30 particles with the Gaussian core exp(−2r²) in a periodic 3D cell

30 identical classical particles lie in a periodic cell of volume 30, which is a cube. They and their images interact by v(r) = exp(−2r²). Enclose e₀, the least value of the energy per particle e.

Bounds are rounded outwards (lower ones down, upper ones up). Gaps come from the printed bounds.

The edges are 3.107, 3.107, 3.107, and the wave exp(2πik·x) with indices (n₁ n₂ n₃) has k² = q/9.655, where q = n₁² + n₂² + n₃². Take Ewald's split v = s + w with w = v and s = 0, as this Gaussian is wide, and let a hat denote the Fourier transform. Then e = b + ½ Σ s(r) + ½ Σ m ŵ(k). The first sum is over a particle's partners and images, averaged over particles, and the second over k ≠ 0, with m = |Σ exp(2πik·x)|²/900. The constant is b = [ŵ(0) − w(0)]/2 = 0.48435. Both sums are nonnegative, so e₀ ≥ 0.4843.

A Bravais lattice fits if its reciprocal basis has integer indices with determinant ±30. The best found are:
basis | q | first three r (partners) | ½ Σ m ŵ | e, at most
(1 0 3) (3 0 −1) (1 −3 −2) | 10, 10, 14 | 1.036 (2), 1.111 (8), 1.39 (4) | 0.0300 | 0.5144
(1 0 3) (1 −3 0) (2 2 −2) | 10, 10, 12 | 1.031 (2), 1.056 (4), 1.185 (4) | 0.0315 | 0.5159
(3 1 0) (1 1 3) (1 −3 0) | 10, 11, 10 | 1.004 (2), 1.036 (2), 1.066 (2) | 0.0340 | 0.5184
(2 −1 2) (1 −1 −3) (1 3 −1) | 9, 11, 11 | 0.983 (4), 1.135 (2), 1.269 (4) | 0.0372 | 0.5216
None of 304 numerical descents beats the first.

Following Delsarte and Yudin, move a function g(x) = Σ g_k cos(2πk·x)/30 from the first sum to the second. Both stay nonnegative if g lies below s summed over images and g_k ≥ −ŵ(k), and the bound rises by [g₀ − g(0)]/2. Linear programs find g, and Taylor bounds on boxes prove the inequality. Gaps are relative to the 0.0301 between b and the upper bound. Unused waves have g_k = 0, so their ½ Σ m ŵ is dropped, which is listed for the best trial on the same scale. The relaxed (dual) optimum can give an unused wave an impossible m ≤ −0.002, and the first with k² < 5.5 is named.
q up to | waves | lower bound | gap | dropped | violated | seconds
3 | 26 | no gain | – | 100% | m(3 1 1) = −0.0041 | 0.06
6 | 80 | no gain | – | 100% | m(2 2 2) = −0.014 | 0.07
11 | 170 | 0.4897 | 82% | 21% | m(3 2 2) = −0.025 | 0.6
22 | 460 | 0.5071 | 24% | under 0.1% | m(4 2 2) = −0.12 | 0.8
35 | 894 | 0.5077 | 22% | under 0.1% | m(4 4 2) = −0.069 | 2.5
46 | 1356 | 0.5078 | 22% | under 0.1% | m(4 4 4) = −0.0074 | 3.4
So 0.5078 ≤ e₀ ≤ 0.5144.

Some waves of the best certificate, with m averaged over those related by symmetry (uncertified; 0 means zero within the solvers' tolerance):
indices | number | q | k | ŵ | ŵ + g_k | m, relaxed | m, trial
(1 0 0) | 6 | 1 | 0.322 | 1.18 | 1.06 | 0 | 0
(1 1 0) | 12 | 2 | 0.455 | 0.708 | 0.615 | 0 | 0
(1 1 1) | 8 | 3 | 0.557 | 0.425 | 0.351 | 0 | 0
(2 0 0) | 6 | 4 | 0.644 | 0.255 | 0.199 | 0 | 0
(2 1 0) | 24 | 5 | 0.720 | 0.153 | 0.107 | 0 | 0
(2 1 1) | 24 | 6 | 0.788 | 0.0917 | 0.0565 | 0 | 0
(2 2 0) | 12 | 8 | 0.910 | 0.0330 | 0.0115 | 0 | 0
(2 2 1) | 24 | 9 | 0.965 | 0.0198 | 0.00511 | 0 | 0
(3 0 0) | 6 | 9 | 0.965 | 0.0198 | 0.00412 | 0 | 0
(3 1 0) | 24 | 10 | 1.018 | 0.0119 | 0.0010 | 0 | 0.17
(3 1 1) | 24 | 11 | 1.067 | 0.00712 | 0 | 0.14 | 0
(2 2 2) | 8 | 12 | 1.115 | 0.00427 | 0 | 0.15 | 0
(3 2 0) | 24 | 13 | 1.160 | 0.00256 | 0 | 0.20 | 0
(3 2 1) | 48 | 14 | 1.204 | 0.00154 | 0 | 0.068 | 0.17
(4 0 0) | 6 | 16 | 1.287 | 0.000553 | 0 | 0.18 | 0
(4 2 0) | 24 | 20 | 1.439 | 7.16×10⁻⁵ | 0.0012 | 0 | 0.17
Over all waves, and from unrounded values, the trial's ½ Σ (ŵ + g_k) m is 69% of the gap, with 37% from (4 2 0), and its pairs' s − g is the rest.

The infinite bcc crystal has e = 0.5079. That lies within the enclosure, so no frustration is proved.